Moment bounds for two spin-1 ions joined by a ligand at 80°

The cluster has six orbitals and eight electrons, with model parameters in eV:
- ions A and B: orbitals d₁ and d₂ at ε = −2.4; U = 4, J = 0.8
- ligand L: orbitals x and y at ε = −6; U = 3, J = 0.6
Each atom has Σ εᵢnᵢ + U Σ nᵢ↑nᵢ↓, plus Kanamori's (U − 5J/2)nᵢnⱼ − 2J Sᵢ·Sⱼ + J(c†ᵢ↑c†ᵢ↓cⱼ↓cⱼ↑ + h.c.) for each pair of its orbitals. The hopping −t Σσ (c†ᵢσ cⱼσ + h.c.) has t = 0.64 for A(d₁)–L(x); t = −0.64 for B(d₁)–L(x); t = 0.77 for A(d₁)–L(y) and B(d₁)–L(y).

E(S) is this finite model's lowest energy with total spin S, measured from −18.4 eV, the rounded minimum without hopping. Do high-degree operators on single atoms or bilinears between atoms give the better lower bound?

Bounds are rounded outwards (lower ones down, upper ones up). Gaps and percentages come from the printed numbers, and those marked ≤ are rounded up.

Writing n(s) for n electrons with spin s, the interacting atoms have these lowest energies at and near their fillings:
- A and B: 1(1/2) at −2.4; 2(0) at −1.6; 2(1) at −3.2; 3(1/2) at 0.8
- L: 2(0) at −9.6; 2(1) at −10.8; 3(1/2) at −12; 4(0) at −12

Without hopping, a lowest state has 2(1) on A, 4(0) on L and 2(1) on B, at −3.2 − 12 − 3.2. With it, numerical eigenvectors give E(0) ≤ −0.46997, E(1) ≤ −0.46987 and E(2) ≤ −0.46967. For certified lower bounds we minimize ⟨H⟩ over symmetric moments that make ⟨X†Y⟩ positive semidefinite for X and Y in one list for the whole cluster, in a state annihilated by Σnᵢ − 8, by the total Sᶻ − S and S⁺, and by operators that lead to an impossible sector. The list always has 1, c, c† and the bilinears within each atom.

One route adds the bilinears between atoms, which gives the D, Q and G conditions. The other makes each interacting atom's density matrix positive, and adds the spin-½ parts of its cubic operators c†cc and quintic ones c†c†ccc, with adjoints, in which just one orbital, a hopping one, appears an odd number of times. For example, with A's orbitals numbered in order, the commutator of c₁↑ with that atom's energy is −2.4c₁↑ + 4n₁↓c₁↑ + 1.6n₂↑c₁↑ + 2.4n₂↓c₁↑ − 0.8S⁻₂c₁↓ + 0.8c†₁↓c₂↓c₂↑. Spin dressing adds Sᶻc↑ + S⁻c↓, with an ion's spin and another atom's hopping electron.

constraints | moments for each S | seconds | E(0) ≥ | E(1) ≥ | E(2) ≥ | gap/|E(0)|
atomic density matrices | 87, 173, 173 | 0.4 | −0.581 | −0.5463 | −0.4726 | 24%
those + cubic | 207, 413, 413 | 1.6 | −0.4918 | −0.4859 | −0.46968 | 4.6%
those + cubic + quintic | 487, 973, 973 | 6.5 | −0.4904 | −0.4855 | −0.46968 | 4.3%
DQG | 153, 354, 354 | 0.7 | −0.47017 | −0.46989 | −0.46968 | 0.043%
DQG + atomic density matrices | 163, 371, 371 | 1.4 | −0.47015 | −0.46989 | −0.46968 | 0.038%
both routes | 523, 1091, 1091 | 9.8 | −0.47008 | −0.46989 | −0.46968 | 0.023%
both + spin dressing | 636, 1343, 1343 | 26 | −0.47000 | −0.46989 | −0.46968 | ≤0.01%

For the singlet, which hopping takes down to −0.470 eV, DQG ends within 0.2 meV, while the atomic route leaves 20.43 meV. These are some uncertified optimal moments for S = 0, each rounded on its own, where a hop is Σσ (c†c + h.c.).

mean of | first row | with cubic | DQG | last row | trial state, symmetrized
electrons in A(d₁) | 1.000 | 1.021 | 1.052 | 1.051 | 1.051
electrons in A(d₂) | 1.070 | 1.038 | 1.000 | 1.000 | 1.000
electrons in L(x) | 1.993 | 1.953 | 1.959 | 1.960 | 1.960
electrons in L(y) | 1.867 | 1.929 | 1.938 | 1.938 | 1.938
electrons in B(d₁) | 1.000 | 1.021 | 1.052 | 1.051 | 1.051
electrons in B(d₂) | 1.070 | 1.038 | 1.000 | 1.000 | 1.000
spin squared on A | 1.913 | 1.926 | 1.935 | 1.935 | 1.935
spin squared on B | 1.913 | 1.926 | 1.935 | 1.935 | 1.935
hop A(d₁)–L(x) | 0.042 | 0.299 | 0.275 | 0.272 | 0.272
hop A(d₁)–L(y) | 0.704 | 0.377 | 0.347 | 0.349 | 0.349
hop L(x)–B(d₁) | −0.042 | −0.299 | −0.275 | −0.272 | −0.272
hop L(y)–B(d₁) | 0.704 | 0.377 | 0.347 | 0.349 | 0.349
spin product of A and B | −1.861 | −1.882 | −1.897 | −1.898 | −1.898

Scaling every hopping changes the comparison as follows, leaving out S = 2 (within 1 meV throughout).

S | factor | E(S) ≤ | with cubic | gap | DQG | gap
0 | 0.25 | −0.031188 | −0.03130 | 0.36% | −0.031190 | ≤0.01%
0 | 0.5 | −0.12313 | −0.1248 | 1.4% | −0.12316 | ≤0.03%
0 | 2 | −1.6386 | −1.840 | 12% | −1.6400 | 0.085%
0 | 4 | −6.5208 | −6.689 | 2.6% | −6.5340 | 0.20%
1 | 0.25 | −0.031187 | −0.031269 | 0.26% | −0.031189 | ≤0.01%
1 | 0.5 | −0.12313 | −0.1244 | 1.0% | −0.12314 | ≤0.01%
1 | 2 | −1.63655 | −1.786 | 9.1% | −1.63672 | ≤0.02%
1 | 4 | −5.8137 | −6.105 | 5.0% | −5.8198 | 0.10%